Temple and Schur bounds for Cu₆ as a singly bridged pair of triangles

All 6 sites are Cu²⁺ (s = 1/2). H = Σ J Sᵢ·Sⱼ over 7 bonds (model values, cm⁻¹):
J = 20 on 1–3, 2–3, 3–4, 4–5, 4–6
J = −10 on 1–2
J = −9 on 5–6
Bound E(S), the lowest energy of total spin S, and find the ground state's spin.

Bounds are rounded outwards (lower ones down, upper ones up), and the squared elements w and the terms of Schur's sum are rounded up. Errors and differences come from the printed numbers.

With S(…) summing spins, H is H₀ = −10 S₁·S₂ + 20 S(1,2)·S₃ − 9 S₅·S₆ + 20 S₄·S(5,6) plus V = 20 S₃·S₄. If S(1,2), S(1,2,3), S(5,6) and S(4,5,6) have spins a, b, c and d, H₀ has Kambe's levels ε = −15 a(a+1) + 10 b(b+1) − 14.5 c(c+1) + 10 d(d+1) − 0.75. Also 20 S₃·S₄ ≥ −20×(1/2)×(1/2 + 1) = −15.

By Weyl, a sector's nth level is at least its nth ε − 15; ρ is this bound for n = 2. Its first Kambe state has ⟨H⟩ = η ≥ E, where each bond of V adds J × projection factors × the dot product of the groups it joins. V's squared elements w to other states follow from 6j symbols, and only nonzero ones are listed. Temple gives E ≥ η − Σw/(ρ − η) if η < ρ. The Schur complement gives E ≥ L if L < ρ and Σ w/(ε − 15 − L) ≤ η − L.

S = 0, 5 multiplets: (a, b, c, d) = (1, 1/2, 1, 1/2) at ε = −44.75, (1, 1/2, 0, 1/2) at −15.75, (0, 1/2, 1, 1/2) at −14.75, (0, 1/2, 0, 1/2) at 14.25, …
  η = −44.75 + 20×(−1/3)×(−1/3)×(−3/4) = −557/12, between −46.417 and −46.416, and ρ = −30.75.
  To (1, 3/2, 1, 3/2) at 15.25: w = 20²×2/9 < 88.89
  Temple: E ≥ −46.417 − 88.89/15.666 ≥ −52.10.
  Schur: L = −48.25 works, as 88.89/48.5 ≤ 1.833 ≤ 1.833.

S = 1, 9 multiplets: (a, b, c, d) = (1, 1/2, 1, 1/2) at ε = −44.75, (1, 1/2, 0, 1/2) at −15.75, (0, 1/2, 1, 1/2) at −14.75, (1, 1/2, 1, 3/2) at −14.75, …
  η = −44.75 + 20×(−1/3)×(−1/3)×(1/4) = −1591/36, between −44.195 and −44.194, and ρ = −30.75.
  To (1, 1/2, 1, 3/2) at −14.75: w = 20²×2/81 < 9.877
  To (1, 3/2, 1, 1/2) at −14.75: w = 20²×2/81 < 9.877
  To (1, 3/2, 1, 3/2) at 15.25: w = 20²×10/81 < 49.39
  Temple: E ≥ −44.195 − 69.144/13.444 ≥ −49.34.
  Schur: L = −46.44 works, as 9.877/16.69 + 9.877/16.69 + 49.39/46.69 ≤ 0.592 + 0.592 + 1.058 = 2.242 ≤ 2.245.

Diagonalization certifies −48.035 ≤ E(0) ≤ −48.034. Errors from that upper end, relative to η − E ≈ −46.416 + 48.034 = 1.618, with Schur and Ritz keeping the lowest Kambe states exactly:
  Weyl: ≥ −59.75 (724%)
  Temple: ≥ −52.10 (251%)
  1 to 4 states: ≥ −48.25 (13%), ≤ −46.416 (100%)

For other spins Weyl gives E(2) ≥ −29.75 from (1, 1/2, 1, 3/2), E(3) ≥ 0.25 from (1, 3/2, 1, 3/2). So S = 0 is lowest, by between −46.44 + 48.034 = 1.594 and −44.194 + 48.035 = 3.841 cm⁻¹.